Is there a gap in a qubit chain with the move 001 ↔ 010?

Each site of an infinite chain has the states |0⟩, |1⟩, and H = Σhᵢ, where hᵢ acts on 3 consecutive sites as P₁ + P₂, with orthogonal projectors on
P₁: |001⟩ − 2|010⟩
P₂: the span of |011⟩, |111⟩
Bound Δ, the infimum of the positive spectrum over all finite defects and domain walls between zero-energy states.

All bounds are rounded outwards (lower ones down, upper ones up). The percentage width comes from the printed bounds, as does the percentage after “at least”, which is rounded down.

The moves conserve the count N(1). Up to period 3, the repeating pattern on which no term acts is 0.

Upper bounds. H maps a finite defect in such patterns only to other shapes and positions of it, and any positive level among these is at least Δ (z is the Bloch phase per step, tried at ±1). A search of hundreds of defects for low levels gave this example:
- …000 1 000… only hops, in steps of 1. On it 5H = 5 − 2z − 2z⁻¹. At z = 1 this is 1/5.

On 4 sites, h₁+h₂ splits the strings on which it acts into connected classes:
0001 0010 0100: [[1,−2,0], [−2,5,−2], [0,−2,4]]/5, eigenvalues 0, 3/5, 7/5
0011 0101: [[6,−2], [−2,4]]/5, characteristic polynomial 5x² − 10x + 4, eigenvalues (5 − √5)/5, (5 + √5)/5
0110 (and 2 more with this spectrum): 1
0111 (and 1 more with this spectrum): 2
1001 1010: [[1,−2], [−2,4]]/5, eigenvalues 0, 1

On 5 sites, h₁+h₂+h₃ has these classes:
00001 00010 00100 01000: [[1,−2,0,0], [−2,5,−2,0], [0,−2,5,−2], [0,0,−2,4]]/5, characteristic polynomial x(x − 1)(25x² − 50x + 17), eigenvalues 0, (5 − 2√2)/5, 1, (5 + 2√2)/5
00011 00101 00110 01001 01010: [[6,−2,0,0,0], [−2,5,0,−2,0], [0,0,6,0,−2], [0,−2,0,5,−2], [0,0,−2,−2,8]]/5, characteristic polynomial (x − 2)(625x⁴ − 2500x³ + 3525x² − 2050x + 404), eigenvalues 0.416, 0.863, 1.14, 1.58, …
00111 01011: [[11,−2], [−2,9]]/5, characteristic polynomial 5x² − 20x + 19, eigenvalues (10 − √5)/5, (10 + √5)/5
01100 (and 5 more with this spectrum): 1
01110 (and 2 more with this spectrum): 2
01111 (and 1 more with this spectrum): 3
10001 10010 10100: [[1,−2,0], [−2,5,−2], [0,−2,4]]/5, eigenvalues 0, 3/5, 7/5
10011 10101: [[6,−2], [−2,4]]/5, characteristic polynomial 5x² − 10x + 4, eigenvalues (5 − √5)/5, (5 + √5)/5
11001 11010: [[1,−2], [−2,4]]/5, eigenvalues 0, 1

A short certificate, checked exactly, is M = 0.6{h₁,h₂} + 0.4{h₂,h₃} + {h₁,h₃} + ΣᵢΣ_P aᵢ(P) Pᵢ ≥ 0, where h = ΣP:
projector | a₁, a₂, a₃ | 1 − Σa
P₁ | 0.25, 0.4, 0.16 | 0.19
P₂ | 0.2, 0.2, 0.41 | 0.19
The anticommutators have total weight 1 at each distance up to 2, as in H², and farther terms commute and have products ≥ 0. So the translates of M add up to at most H² − 0.19H, and Δ ≥ 0.19.

Lower bounds. Let εₘ be the least nonzero level of m consecutive terms with open ends. Terms more than 2 apart commute, so their products are ≥ 0, and ‖h‖ ≤ 1. Squaring the block and adding its translates, as Knabe did, then gives Δ ≥ (mεₘ − 2²)/(m − 2), which no length below makes positive. More flexibly, a semidefinite program makes Σᵢⱼhᵢhⱼ/(m − |i − j|) − γΣhᵢ/m + Y⊗1 − 1⊗Y ≥ 0 on the block, where Y acts on the excited states of m − 1 terms, within each class of strings that they connect. Over all translates Y cancels and only distant products are missing, so H² ≥ γH and Δ ≥ γ.
m | largest matrix | εₘ ≥ | in the class of | unknowns in Y | γ | seconds
3 | 5 | 0.4158 | 00011 | 12 | 0.199999 | 0.06
4 | 9 | 0.3435 | 000011 | – | not run | 0.01
5 | 14 | 0.3019 | 0000011 | – | not run | 0.04
6 | 28 | 0.2759 | 00000011 | – | not run | 0.07
7 | 48 | 0.2586 | 000000011 | – | not run | 0.1
8 | 90 | 0.2467 | 0000000011 | – | not run | 0.2
9 | 165 | 0.2380 | 00000000011 | – | not run | 0.4

What mattered at m = 3. Each version of that inequality is limited by a worst block state (uncertified), whose products at distance 0, 1, … add up to about the best γ, in units of its energy. With Y = 0 it has 22, 49, 29% of its energy on successive terms, whereas Y forces equal shares.
version | % of its energy in the leading parts of h | products by distance | γ
Y = 0 | P₁: 70, P₂: 30 | 1.000, −0.859, −0.030 | 0.110
full | P₁: 100 | 1.000, −0.800, ≈0 | 0.199999

So 0.199999 ≤ Δ ≤ 1/5, a width of under 0.001% of the upper bound. The level ε₉ exceeds Δ by at least 19%.